Ground-state phase diagram of the Ising model on the stuffed kagome lattice

The infinite stuffed kagome lattice consists of the integer points (x, y), of type A where x and y are both even and B elsewhere, with metric R² = x² + xy + y². Each site has a spin σ = ±1, and H = Σ J σᵢσⱼ, counting each pair once, with couplings labelled by symmetry class.

class | R² | example | pairs per site
1 | 1 | (0,0) to (1,0), A–B | 3/2
1′ | 1 | (1,0) to (0,1), B–B | 3/2
2′ | 3 | (−1,0) to (0,1), B–B | 3/2
3′ | 4 | (0,0) to (2,0), A–A | 3/4

Bound the ground-state energy per site, E₀, for all real J₁, J₁′, J₂′ and J₃′.

With spatial averages C = ⟨σᵢσⱼ⟩, the energy per site is E = (3/2)J₁C₁ + (3/2)J₁′C₁′ + (3/2)J₂′C₂′ + (3/4)J₃′C₃′. An inequality that holds in every state of a small cluster can be averaged over all the cluster's symmetry images. That makes it a linear constraint on these moments in any configuration, periodic or not. Below, a, b, c, … are the values on a cluster's sites, in order, and brackets give the classes of their pairs.

On the straight row a (0,0), b (1,0), c (2,0) [ab, bc in class 1; ac in 3′], ⟨(a−b+c)²⟩ = 3 − 4C₁ + 2C₃′ ≥ 1, as the sum is odd, so L₁ = 1 − 2C₁ + C₃′ ≥ 0.
On the triangle a (−1,0), b (0,0), c (0,1) [ab, bc in 1; ac in 2′], (a−b+c)² ≥ 1 gives L₂ = 1 − 2C₁ + C₂′ ≥ 0.
On (0,0), (1,0), (0,1) [ab, ac in 1; bc in 1′], (b+c−a)² ≥ 1 gives L₃ = 1 − 2C₁ + C₁′ ≥ 0.
On (1,0), (−1,1), (0,1) [ac, bc in 1′; ab in 2′], (a+b−c)² ≥ 1 gives L₄ = 1 − 2C₁′ + C₂′ ≥ 0.
On (0,0), (2,0), (0,2) [all pairs in class 3′], (a+b+c)² ≥ 1 gives L₅ = 1 + 3C₃′ ≥ 0.
On (1,−1), (−1,0), (0,1) [all pairs in class 2′], (a+b+c)² ≥ 1 gives L₆ = 1 + 3C₂′ ≥ 0.
On (1,0), (0,1), (1,1) [all pairs in class 1′], (a+b+c)² ≥ 1 gives L₇ = 1 + 3C₁′ ≥ 0.
On the sites of L₁, (a+b+c)² ≥ 1 gives L₈ = 1 + 2C₁ + C₃′ ≥ 0.
On the sites of L₂, (a+b+c)² ≥ 1 gives L₉ = 1 + 2C₁ + C₂′ ≥ 0.
On the sites of L₃, (a+b+c)² ≥ 1 gives L₁₀ = 1 + 2C₁ + C₁′ ≥ 0.

These, with the obvious 1 − C₂′ ≥ 0 and 1 − C₃′ ≥ 0, enclose a polytope with 16 vertices. As E is linear, its least value at a vertex bounds E₀ from below.

vertex | k with Lₖ = 0 | C₁ | C₁′ | C₂′ | C₃′ | E
I | 1, 2, 3, 4 | 1 | 1 | 1 | 1 | (6J₁ + 6J₁′ + 6J₂′ + 3J₃′)/4
II | 2, 3, 6, 7 | 1/3 | −1/3 | −1/3 | 1 | (2J₁ − 2J₁′ − 2J₂′ + 3J₃′)/4
III | 6, 7, 9, 10 | −1/3 | −1/3 | −1/3 | 1 | (3J₃′ − 2J₁ − 2J₁′ − 2J₂′)/4
IV | 4, 8, 9, 10 | −1 | 1 | 1 | 1 | (6J₁′ + 6J₂′ + 3J₃′ − 6J₁)/4
V | 2, 4, 6 | 1/3 | 1/3 | −1/3 | 1 | (2J₁ + 2J₁′ − 2J₂′ + 3J₃′)/4
VI | 1, 2, 4, 5, 6 | 1/3 | 1/3 | −1/3 | −1/3 | (2J₁ + 2J₁′ − 2J₂′ − J₃′)/4
VII | 1, 2, 3, 5, 6, 7 | 1/3 | −1/3 | −1/3 | −1/3 | (2J₁ − 2J₁′ − 2J₂′ − J₃′)/4
VIII | 4, 6, 9 | −1/3 | 1/3 | −1/3 | 1 | (2J₁′ + 3J₃′ − 2J₁ − 2J₂′)/4
IX | 4, 5, 6, 8, 9 | −1/3 | 1/3 | −1/3 | −1/3 | (2J₁′ − 2J₁ − 2J₂′ − J₃′)/4
X | 5, 6, 7, 8, 9, 10 | −1/3 | −1/3 | −1/3 | −1/3 | (−2J₁ − 2J₁′ − 2J₂′ − J₃′)/4
XI | 1, 4, 5 | 1/3 | 1 | 1 | −1/3 | (2J₁ + 6J₁′ + 6J₂′ − J₃′)/4
XII | 3, 7 | 1/3 | −1/3 | 1 | 1 | (2J₁ − 2J₁′ + 6J₂′ + 3J₃′)/4
XIII | 1, 3, 5, 7 | 1/3 | −1/3 | 1 | −1/3 | (2J₁ − 2J₁′ + 6J₂′ − J₃′)/4
XIV | 4, 5, 8 | −1/3 | 1 | 1 | −1/3 | (6J₁′ + 6J₂′ − 2J₁ − J₃′)/4
XV | 7, 10 | −1/3 | −1/3 | 1 | 1 | (6J₂′ + 3J₃′ − 2J₁ − 2J₁′)/4
XVI | 5, 7, 8, 10 | −1/3 | −1/3 | 1 | −1/3 | (6J₂′ − 2J₁ − 2J₁′ − J₃′)/4

Periodic structures realize these:
I: σ = +1 everywhere.
II: σ = −1 only at (1,1), with periods (2,0), (0,2) (4-site cell).
III: σ = −1 only where x ≡ 0 mod 2 (4-site cell).
IV: σ = +1 on type A and σ = −1 on type B.
V: σ = +1 only where y ≡ 1 mod 4 (8-site cell).
VI: σ = −1 only where y ≡ 0, 3 mod 4 (8-site cell).
VII: σ = −1 only at (0,0), (1,0), (1,1), (1,3), with periods (2,0), (−2,4) (8-site cell).
VIII: σ = −1 only at (1,0), (0,1), (1,1), (1,2), with periods (2,0), (−2,4) (8-site cell).
IX: σ = −1 only at (0,0), (0,1), (1,1), (1,2), with periods (2,0), (−2,4) (8-site cell).
X: σ = −1 only at (0,0), (1,1), (1,2), (1,3), with periods (2,0), (−2,4) (8-site cell).
XI: σ = +1 only at (0,0), with periods (2,2), (−2,4) (12-site √3×√3 cell).
XII: σ = +1 only at (0,1), (3,1), (1,2), with periods (2,2), (−2,4) (12-site √3×√3 cell).
XIII: σ = +1 only at (0,0), (0,1), (3,1), (0,2), (1,2), with periods (2,2), (−2,4) (12-site √3×√3 cell).
XIV: σ = +1 only at (0,0), (2,0), with periods (2,2), (−2,4) (12-site √3×√3 cell).
XV: σ = −1 only at (0,0), (2,0), (0,1), (3,1), (0,2), (1,2), with periods (2,2), (−2,4) (12-site √3×√3 cell).
XVI: σ = −1 only at (0,0), (1,0), (2,1), (0,2), (1,3), with periods (2,2), (−2,4) (12-site √3×√3 cell).

As all 16 are realized, the bound is always exact. A realized vertex is a ground state wherever no adjacent vertex (in brackets) is lower, for example:
XIV: J₃′ ≥ J₁ (IV), J₁′ + 2J₂′ ≤ 0 (IX), J₁ ≥ 0 (XI), J₁′ ≤ 0 (XVI).
XV: J₂′ ≤ 0 (III), 2J₁′ ≥ J₁ (IV), J₁ ≥ 0 (XII), J₃′ ≤ 0 (XVI).
XVI: 2J₁′ + J₃′ ≥ J₁ (IV), J₂′ ≤ 0 (X), J₁ ≥ 0 (XIII), J₁′ ≥ 0 (XIV), J₃′ ≥ 0 (XV).

The last table starts from the box in which each moment has its own range, and admits the Lₖ by cluster size. It counts the region's vertices and those that a structure realizes. The searches whose results were kept took 0.6 s.

inequalities | vertices | realized | relative volume
none | 16 | 2 | 9.00
up to 3 sites | 16 | 16 | 1.00